Lowest level of a polyomino of 16 squares with free, attractive and repulsive walls

· A · · · ·
· B C D E F
G H I J · ·
K L M N · ·
· O P · · ·

In the union of these 16 unit squares, a particle has the energy ∫|∇ψ|² + ∮αψ², so that ∂ψ/∂n + αψ = 0 on the boundary. Here α = 2 along the bottom of N; α = −0.5 along the left of GK, the right of A and the right of F; and α = 0 (free, or Neumann) on every other wall. Bound the lowest eigenvalue λ, in the continuum, and decide its sign. Also bound s = ∫ψ² over the walls with α = −0.5, for the normalized ground state.

Bounds are rounded outwards (lower ones down, upper ones up). Gaps and the bounds on s come from the printed numbers.

A constant ψ gives λ ≤ (2×1 − 0.5×4)/16 = 0. Along a straight run of squares, the energy per unit probability is at least the lowest level of an interval with the same length and end coefficients.

direction | runs | length | α at the ends | level ≥
along x | A | 1 | −0.5, 0 | −0.5956
along x | BCDEF | 5 | −0.5, 0 | −0.2565
along x | GHIJ, KLMN | 4 | −0.5, 0 | −0.2667
along x | OP | 2 | 0, 0 | 0
along y | ABHLO | 5 | 0, 0 | 0
along y | CIMP | 4 | 0, 0 | 0
along y | DJN | 3 | 0, 2 | 0.2023
along y | E, F | 1 | 0, 0 | 0
along y | GK | 2 | 0, 0 | 0

No square's two runs are cheaper than A's, so slicing gives λ ≥ −0.5956.

From above, try a piecewise bilinear ψ with these corner values:

 ·  5  7  ·  ·  ·  ·
 ·  5  5  5  7 12 20
 9  5  4  4  6 12 20
 9  5  4  3  3  ·  ·
 9  5  3  2  1  ·  ·
 ·  3  3  3  ·  ·  ·

Summed over A to P, ∫|∇ψ|² = (16 + 4 + 6 + 30 + 184 + 384 + 96 + 6 + 4 + 34 + 96 + 16 + 12 + 16 + 16 + 4)/6 = 154 and ∫ψ² = (1096 + 814 + 732 + 1104 + 3172 + 9408 + 1812 + 732 + 508 + 592 + 1812 + 658 + 330 + 190 + 448 + 274)/36 = 3947/6. The integral of ψ² is 1795/3 where α = −0.5 and 7/3 where α = 2. So λ ≤ −843/3947 ≤ −0.2135.

Hersch's method gives each shared edge its own number p, and adds p∫ψ² over that edge to the energy on one side and −p∫ψ² on the other, which changes nothing in total. Each square then separates into intervals with these Robin coefficients at their ends (α at walls), and λ is at least the lowest square's level. The table gives each interval's two coefficients and its ground state, with rounded constants and coordinates measured within the square, and adds up the exact levels, each rounded down.

square | x ends: ground state | y ends: ground state | level ≥
A | (0, −0.5): cosh(0.772x) | (0.407, 0): cos(0.598(1−y)) | −0.5956 + 0.3573 = −0.2383
B | (0, 0.291): cos(0.515x) | (−0.039, −0.407): cosh(0.709y − 0.055) | 0.2648 − 0.5025 = −0.2377
C | (−0.291, −0.099): cosh(0.643(1−x) − 0.16) | (0.187, 0): cos(0.419(1−y)) | −0.4136 + 0.1759 = −0.2377
D | (0.099, −0.581): cosh(0.799x + 0.12) | (0.465, 0): cos(0.633(1−y)) | −0.6379 + 0.4011 = −0.2368
E | (0.581, −0.521): sinh(0.488x + 1.2) | (0, 0): 1 | −0.2381
F | (0.521, −0.5): sinh(0.488x + 1.7) | (0, 0): 1 | −0.2379
G | (−0.5, 0.467): cosh(0.519(1−x) + 1.5) | (0.032, 0): cos(0.178(1−y)) | −0.2695 + 0.0316 = −0.2379
H | (−0.467, 0.263): cosh(0.592(1−x) + 0.48) | (0.075, 0.039): cos(0.336y − 0.22) | −0.3501 + 0.1126 = −0.2375
I | (−0.263, 0.021): cosh(0.518(1−x) + 0.041) | (0.269, −0.187): sin(0.176y + 0.58) | −0.2689 + 0.0308 = −0.2381
J | (−0.021, 0): cosh(0.145(1−x)) | (0.465, −0.465): exp(0.465y) | −0.0212 − 0.2163 = −0.2375
K | (−0.5, 0.579): sinh(0.453(1−x) + 1.1) | (0, −0.032): cosh(0.180y) | −0.2052 − 0.0324 = −0.2376
L | (−0.579, 0.296): cosh(0.707(1−x) + 0.45) | (0.395, −0.075): cos(0.512y − 0.66) | −0.5001 + 0.2619 = −0.2382
M | (−0.296, 0.527): sin(0.264(1−x) + 0.46) | (−0.014, −0.269): cosh(0.555y − 0.025) | 0.0696 − 0.3077 = −0.2381
N | (−0.527, 0): cosh(0.796(1−x)) | (2, −0.465): sin(0.630y + 0.31) | −0.6340 + 0.3965 = −0.2375
O | (0, 0.232): cos(0.464x) | (0, −0.395): cosh(0.673y) | 0.2151 − 0.4530 = −0.2379
P | (−0.232, 0): cosh(0.501(1−x)) | (0, 0.014): cos(0.118y) | −0.2512 + 0.0139 = −0.2373

Hence λ ≥ −0.2383, set by A. Subdividing tightens this. Each row below uses the optimal p on its grid for the lower bound, and Rayleigh–Ritz with piecewise biquadratic functions for the upper one. The best trial state's kinetic energy is 0.231. Graded parts grow as 1:3:5:… from both ends.

parts per side | numbers p | functions | lower | upper | gap/kinetic energy | time
1 | 21 | 87 | −0.2378 | −0.2291 | 3.8% | 8 ms
2 equal | 106 | 301 | −0.2340 | −0.2302 | 1.6% | 20 ms
4 graded | 468 | 1113 | −0.2319 | −0.2307 | 0.52% | 40 ms
8 graded | 1960 | 4273 | −0.23119 | −0.23089 | 0.13% | 0.2 s
16 graded | 8016 | 16737 | −0.230990 | −0.230916 | 0.032% | 0.6 s

The attraction pulls λ below zero, which the bilinear trial state is the first to prove.

If α = −0.5 is changed to β, the old ground state shows that the new level is at most −0.230916 + (β + 0.5)s.

β | lower | upper | hence
−0.75 | −0.53958 | −0.53948 | s ≤ 1.24
−0.55 | −0.28059 | −0.28046 | s ≤ 0.994
−0.45 | −0.18702 | −0.18688 | s ≥ 0.877
−0.25 | −0.05461 | −0.05450 | s ≥ 0.705

The best biquadratic trial state has s = 0.934, with 61.4% along the right of F, 29.1% along the left of GK and 9.5% along the right of A.